A Delsarte–Yudin test of the axes through the vectors with 4 nonzero entries ±1 in 10 dimensions as a ground state of 1/(r² + 1) on ℝP⁹

N = 1680 undirected axes in ℝ¹⁰ act as classical particles. Two at an angle θ have the distance r = sin θ. The energy E sums 1/(r² + 1) over all 1410360 pairs, and E₀ is its minimum. The candidate is the axes through the vectors in ℝ¹⁰ with 4 entries ±1 and any others 0, normalized.

Bounds are rounded outwards (lower ones down, upper ones up). Unlike other decimals, differences from a bound (also as percentages) use its printed value.

A vector that shares j nonzero positions with a given one, i of them with the opposite sign, can be chosen in C(4, j) C(j, i) C(6, 4 − j) 2^(4 − j) ways, and the inner product is (j − 2i)/4. Opposite points share an axis, so the counts at ± each inner product are added and halved.

With t = cos²θ, a pair has f(t) = 1/(2 − t). The zonal polynomials of ℝP⁹ are P₁ = (10t − 1)/9, P₂ = (56t² − 24t + 1)/33, P₃ = (1344t³ − 1120t² + 210t − 5)/429, P₄ = (8448t⁴ − 10752t³ + 4032t² − 448t + 7)/1287, P₅ = (36608t⁵ − 63360t⁴ + 36960t³ − 8400t² + 630t − 7)/2431, … Decimals are calculated from unrounded values, and then rounded.
t | partners n | f | P₁ | P₂ | P₃ | P₄ | P₅
0 | 483 | 1/2 | −1/9 | 1/33 | −5/429 | 7/1287 | −7/2431
1/16 | 784 | 16/31 | −1/24 | −3/352 | 87/9152 | −661/109824 | 31351/9957376
1/4 | 364 | 4/7 | 1/6 | −1/22 | −1/286 | 4/429 | −35/9724
9/16 | 48 | 16/23 | 37/72 | 167/1056 | −131/27456 | −731/25344 | −4405/765952
So E/N = ½ Σ n f = 1265627/2852. The candidate's structure factors S_k = 1 + Σ n P_k are S₁ = 0, S₂ = 0, S₃ = 189/143, S₄ = 525/572, S₅ = 6951/14144, so it's a 2-design. Any configuration's S_k are sums of squares, and for h = Σ c_k P_k,
2E/N = 1680c₀ − h(1) + Σ n (f − h) + Σ_(k≥1) c_k S_k.
A bound needs h ≤ f and c₁, c₂, … ≥ 0.

Interpolating f at its own 0, 1/16, 1/16, 1/4, 1/4, 9/16, 9/16 gives Newton coefficients 1/2, 8/31, 128/961, 512/6727, 2048/47089, 32768/1083047, 0.021047222, and h = 0.52884751 + 0.28862755 P₁ + 0.12066413 P₂ + 0.042662292 P₃ + 0.013213514 P₄ + (8704/2541845) P₅ + 0.00056905017 P₆. It proves E₀/N ≥ 443.7329, and misses the candidate by (c₃S₃ + c₄S₄ + c₅S₅ + c₆S₆)/2 ≈ 0.0353.

In an ideal 4-design, the 1679 partners would have Σt = 167, Σt² = 41, Σt³ = 14, Σt⁴ = 89/16. Radau quadrature puts them at 0 and the roots of 1168t² − 631t + 57, that is at 0, 0.1147, 0.4256, with weights 670.42, 843.43, 165.14. Let h touch f nearby. The divided differences of f at 0, 1/5, 1/5, 2/5, 2/5 are
order 0: 1/2, 5/9, 5/9, 5/8, 5/8
order 1: 5/18, 25/81, 25/72, 25/64
order 2: 25/162, 125/648, 125/576
order 3: 125/1296, 625/5184
order 4: 625/10368
Newton's products expand as
t = 1/10 + (9/10) P₁
t(t − 1/5) = 1/200 + (36/175) P₁ + (33/56) P₂
t(t − 1/5)² = 41/14000 + (3501/56000) P₁ + (143/560) P₂ + (143/448) P₃
t(t − 1/5)²(t − 2/5) = 183/1120000 + (237/20000) P₁ + (11/160) P₂ + (169/1120) P₃ + (39/256) P₄
So h = 0.52884169 + (223333/774144) P₁ + (92675/774144) P₂ + (30875/774144) P₃ + (8125/884736) P₄. The slack f − h = (625/10368)t(t − 1/5)²(t − 2/5)²/(2 − t) is nonnegative on [0, 1). Hence E₀/N ≥ (1680c₀ − h(1))/2 ≈ (1680 × 0.52884169 − 71/72)/2, and
443.7339 ≤ E₀/N ≤ 443.7683.

These bounds differ by 0.0344, which is 17% of the 0.199 saved over random positions. Of the slack, 4.8% comes from t = 1/16, 0.3% from t = 1/4, 5.7% from t = 9/16, 76.9% from S₃ and 12.3% from S₄.

Lower degrees give 441.7 (degree 1, contacts at 0.099), 443.54 (degree 2, contacts at 0, 0.246) and 443.721 (degree 3, contacts at 0.044, 0.363).